Barta bounds for the 2pσ level of an electron and the charges 3 and −2 at R = 8

An electron in ℝ³ has H = −½Δ − 3/r_A + 2/r_B in atomic units, with A and B fixed 8 apart. With ξ = (r_A+r_B)/8 and η = (r_B−r_A)/8, 2pσ is f(ξ)g(η), where f has no node and g has one node. We enclose its energy E without any integral.

Bounds are rounded outwards (lower ones down, upper ones up). Gaps come from the printed bounds.

For E = −(1/32)p², 2r_Ar_B(H−E) acts on fg as the sum of
X = −(ξ²−1)∂² − 2ξ∂ + p²(ξ²−1) − 8ξ and Y = −(1−η²)∂² + 2η∂ + p²(1−η²) − 40η.
X's lowest eigenvalue α and Y's second β grow with p and cancel at 2pσ, so α + β ≥ 0 at some p proves E ≥ −(1/32)p². Barta's inequality, applied between the nodes, keeps them within the ranges of Xf/f and Yg/g for trial functions with the right numbers of nodes. These ratios have poles unless Xf and Yg vanish at the nodes.

From below, take p = 5.198, t = (ξ−1)/(ξ+1) in [0,1), and f = (ξ+1)^(−0.23) e^(−5.198ξ)h(t). Then Xf/f has the term (10.396×0.77 − 8)ξ ≥ 0.00492, and the rest is 2.6211 − 0.0529t − [t(1−t)²h″ + (1 − 23.252t + 1.46t²)h′]/h. Put h = exp(∫v dt) with v = 0.002. That makes the rest
2.6191 − 0.0064t − 0.0029t² − (4×10⁻⁶)t³,
which runs from 2.6191 at t = 0 to 2.6098 at 1. Adding the ξ term's 0.00492, α ≥ 2.614.
Put g = (η−0.921)exp(∫v dη) with v = ℓ + (η−0.921)(−0.703 + 0.444η − 0.143η²), where ℓ ≈ 6.0688 has the least degree that makes Yg vanish at 0.921. Then Yg/g = 27.0192 − 40η − 27.0192η² − (1−η²)(43.9967 − 13.7846η + 8.5406η² − 3.2011η³ + 0.6494η⁴ − 0.1647η⁵ + 0.0204η⁶) + 2η(6.7163 − 1.1119η + 0.5757η² − 0.143η³) − (−14.5848 − 11.2497η + 1.12η² − 0.888η³ + 0.286η⁴), the last bracket coming from differentiating the factor (η−0.921). That is
−2.3927 − 1.5331η + 5.0931η² − 8.5441η³ + 7.3191η⁴ − 3.0365η⁵ + 0.6290η⁶ − 0.1647η⁷ + 0.0204η⁸,
which runs from 23.9473 at η = −1 to −2.6094 at 1. So β ≥ −2.610, α + β ≥ 0.004, and E ≥ −(1/32)(5.198)² ≥ −0.8444. Here and below, coefficients are shown rounded, but each step and value uses the exact ones.

From above, take p = 5.175, and f = (ξ+1)^(−0.228) e^(−5.175ξ)h(t). Then Xf/f has the term (10.35×0.772 − 8)ξ ≤ −0.0098, and the rest is 2.5878 − 0.0520t − [t(1−t)²h″ + (1 − 23.156t + 1.456t²)h′]/h. Put h = exp(∫v dt) with v = 0.002. That makes the rest
2.5858 − 0.0057t − 0.0029t² − (4×10⁻⁶)t³,
which runs from 2.5858 at t = 0 to 2.5772 at 1. Adding the ξ term's −0.0098, α ≤ 2.576.
Put g = (η−0.921)exp(∫v dη) with v = ℓ + (η−0.921)(−2.03 + 3.795η − 2.379η²), where ℓ ≈ 6.0688 has the least degree that makes Yg vanish at 0.921. Then Yg/g = 26.7806 − 40η − 26.7806η² − (1−η²)(57.4940 − 75.7510η + 118.4310η² − 103.9195η³ + 62.1218η⁴ − 28.4817η⁵ + 5.6596η⁶) + 2η(7.9385 − 5.5252η + 5.9861η² − 2.379η³) − (−17.2388 − 4.5477η − 0.698η² − 7.59η³ + 4.758η⁴)
= −13.4746 + 56.1756η − 98.0700η² + 47.7306η³ + 46.7932η⁴ − 75.4378η⁵ + 56.4621η⁶ − 28.4817η⁷ + 5.6596η⁸,
whose turning and end values are −2.6163 at η = −1, −84.2752 at −0.72, −2.6335 at 0.59, −2.6559 at 0.72, −2.5769 at 0.93 and −2.6429 at 1. So β ≤ −2.576, α + β ≤ 0, and E ≤ −(1/32)(5.175)² ≤ −0.8368.

At p = 5.198, α's floor 2.614 becomes 2.573 without the coefficient 0.002. At p = 5.198, β's floor −2.610 becomes −17.39 with the node 0.921 at 0.871, −252.00 with the node 0.921 at 0.971, −3.13 without the coefficient −0.703, −3.41 without the coefficient 0.444 and −2.67 without the coefficient −0.143.

Tuning p, the nodes and the polynomials in the two exponents, of the listed degrees in t and η, gives these bounds on E. It starts from a fit to the finite-difference results below. The slack is how far the floors lie under α and β at the true p.
degrees | lower | upper | gap/(−E) | slack under α, β | time
0, 1 | −0.863 | none | – | 0.05, 0.3 | 40 ms
0, 2 | −0.848 | −0.560 | 34% | 0.05, 0.03 | 50 ms
1, 3 | −0.844 | −0.815 | 3.4% | 0.0001, 0.005 | 90 ms
1, 4 | −0.8430 | −0.8383 | 0.56% | 0.0001, 0.0009 | 70 ms
2, 5 | −0.84288 | −0.84223 | 0.077% | <10⁻⁶, 0.0003 | 0.1 s
3, 7 | −0.84286 | −0.84268 | 0.021% | <10⁻⁶, 8×10⁻⁵ | 0.2 s
4, 9 | −0.842863 | −0.842846 | 0.0020% | <10⁻⁶, 0.0003 | 0.2 s

Finite differences, uncertified, give E ≈ −0.842854 and α = −β ≈ 2.614, with g vanishing at η ≈ 0.921.